Does a stack of three dielectric layers reflect at every angle up to 90°?

An infinite stack of period 1 has thicknesses d = 0.2, 0.2 and 0.6 and permittivities ε = 12.5, 2.5 and 16. Let ν be the period over the vacuum wavelength, and λ = (2πν)². Light that has angle θ in vacuum obeys −(p u′)′ = λ w u, with p = 1 and w = ε − sin²θ for TE waves, or p = 1/ε and w = 1 − sin²θ/ε for TM waves. The first gap runs from ν₁ to ν₂. Is any frequency in it for both polarizations and all θ ≤ 90°?

Bounds are rounded outwards (lower ones down, upper ones up). Percentages come from the printed numbers.

As θ grows w falls, so by min–max every edge rises, and only ν₂ at 0° and ν₁ at 90° matter. At 0° the two polarizations have the same bands, so start there with TE. The edges are the two lowest antiperiodic eigenvalues λⱼ = 1/xⱼ, and by Hadamard's theorem the period's transfer matrix has (2 + tr T)/4 = Π(1 − λxⱼ). A layer with r = d/p, m = wd and φ² = λrm multiplies (u, pu′) by [[cos φ, r sin φ/φ], [−λm sin φ/φ, cos φ]]. The running product T is a power series with exact rational coefficients, shown here cut short and rounded:

through layer | r | m | T₁₁ | T₁₂ | T₂₁ | T₂₂
1 | 0.2 | 2.5 | 1 − 0.25λ + 0.010417λ² | 0.2 − 0.016667λ | −2.5λ + 0.20833λ² | 1 − 0.25λ + 0.010417λ²
2 | 0.2 | 0.5 | 1 − 0.8λ + 0.073333λ² | 0.4 − 0.08λ | −3λ + 0.46667λ² | 1 − 0.4λ + 0.033333λ²
3 | 0.6 | 9.6 | 1 − 5.48λ + 5.7677λ² | 1 − 2.048λ | −12.6λ + 26.003λ² | 1 − 7.12λ + 7.0221λ²

The full, unrounded product has
(2 + tr T)/4 ≈ 1 − 3.15 λ + 3.197467 λ² − 1.280361 λ³ + 0.2723789 λ⁴ − 0.03585696 λ⁵ + …

The xⱼ are the Green's operator's eigenvalues, all positive, and Newton's identities give its traces sₙ = Σ xⱼⁿ:
s₁ = Σr Σm/4 = 1×12.6/4 = 3.15
s₂ ≈ 3.15 s₁ − 3.197467 × 2 ≈ 3.527566
s₃ ≈ 3.15 s₂ − 3.197467 s₁ + 1.280361 × 3 ≈ 4.880895
s₄ ≈ 3.15 s₃ − 3.197467 s₂ + 1.280361 s₁ − 0.2723789 × 4 ≈ 7.039165
s₅ ≈ 3.15 s₄ − 3.197467 s₃ + 1.280361 s₂ − 0.2723789 s₁ + 0.03585696 × 5 ≈ 10.40472

Since x₁ ≤ s₁, ν₁ ≥ 0.0896 (Lyapunov, Krein). The ratio sₙ/sₙ₋₁ bounds x₁ from below, being a weighted mean of the xⱼ. Likewise the roots of (s₃ − xs₂)(s₅ − xs₄) = (s₄ − xs₃)² are Ritz values, and bound x₁ and x₂ from below. From these s₂ to s₅, x² − 2.32733x + 1.22472 ≈ 0, so x₁ ≥ 1.5233 and x₂ ≥ 0.803. Each leaves less of s₅ for the other: x₁⁵ + x₂⁵ ≤ s₅, with x₂ ≤ x₁, gives x₁ ≤ 1.5872 and x₂ ≤ 1.18. The exact traces confirm all four. Without rounding, in terms of ν = 1/(2π√x), and ending at other traces, against a true gap of about 0.03013 (uncertified, from the roots of 2 + tr T):

last trace | ν₁ | ν₂ | share of the gap proved
1 | ≥ 0.0896 | ≥ 0.126 | none
2 | [0.116, 0.151] | ≥ 0.138 | none
3 | [0.122, 0.136] | ≥ 0.139 | 9.96%
4 | [0.1247, 0.1320] | [0.141, 0.328] | 29.9%
5 | [0.1263, 0.1290] | [0.147, 0.178] | 59.7%
6 | [0.12720, 0.12757] | [0.1545, 0.1600] | 89.4%
7 | [0.127337, 0.127372] | [0.15700, 0.15783] | 98.3%
8 | [0.1273500, 0.1273532] | [0.15741, 0.15754] | 99.8%
9 | [0.1273511, 0.1273515] | [0.157473, 0.157491] | 99.97%

For TM at 90°:

through layer | r | m | T₁₁ | T₁₂ | T₂₁ | T₂₂
1 | 2.5 | 0.184 | 1 − 0.23λ + 0.0088167λ² | 2.5 − 0.19167λ | −0.184λ + 0.014107λ² | 1 − 0.23λ + 0.0088167λ²
2 | 0.5 | 0.12 | 1 − 0.352λ + 0.02384λ² | 3 − 0.38667λ | −0.304λ + 0.048427λ² | 1 − 0.56λ + 0.041867λ²
3 | 9.6 | 0.5625 | 1 − 5.9704λ + 5.2807λ² | 12.6 − 22.503λ | −0.8665λ + 1.5735λ² | 1 − 4.9475λ + 4.5051λ²

The full, unrounded product has
(2 + tr T)/4 ≈ 1 − 2.729475 λ + 2.446453 λ² − 0.8718735 λ³ + 0.1658199 λ⁴ − 0.01956831 λ⁵ + …

s₁ = Σr Σm/4 = 12.6×0.8665/4 = 2.729475
s₂ ≈ 2.729475 s₁ − 2.446453 × 2 ≈ 2.557128
s₃ ≈ 2.729475 s₂ − 2.446453 s₁ + 0.8718735 × 3 ≈ 2.917705
s₄ ≈ 2.729475 s₃ − 2.446453 s₂ + 0.8718735 s₁ − 0.1658199 × 4 ≈ 3.424387
s₅ ≈ 2.729475 s₄ − 2.446453 s₃ + 0.8718735 s₂ − 0.1658199 s₁ + 0.01956831 × 5 ≈ 4.083483

From these s₂ to s₅, x² − 1.84996x + 0.771665 ≈ 0, so x₁ ≥ 1.2146 and x₂ ≥ 0.635. Then x₁ ≤ 1.3183 and x₂ ≤ 1.08. The exact traces confirm all four. Without rounding, in terms of ν = 1/(2π√x), and ending at other traces, against a true gap of about 0.02157:

last trace | ν₁ | ν₂ | share of the gap proved
1 | ≥ 0.0963 | ≥ 0.136 | none
2 | [0.125, 0.165] | ≥ 0.149 | none
3 | [0.133, 0.149] | ≥ 0.149 | none
4 | [0.136, 0.147] | [0.151, 0.418] | 18.5%
5 | [0.1386, 0.1445] | [0.153, 0.200] | 39.4%
6 | [0.1407, 0.1420] | [0.1591, 0.1672] | 79.3%
7 | [0.14123, 0.14137] | [0.1622, 0.1634] | 96.6%
8 | [0.141284, 0.141299] | [0.16277, 0.16293] | 99.5%
9 | [0.1412899, 0.1412913] | [0.162850, 0.162871] | 99.9%

So ν₁ at 90° lies in [0.1412899, 0.1412913] for TM, and nine traces likewise put it in [0.13168, 0.13169] for TE, against [0.157473, 0.157491] for ν₂ at 0°. Hence 0.1412913 < ν < 0.157473 is in the gap throughout, which is 54% of the gap proved at 0°.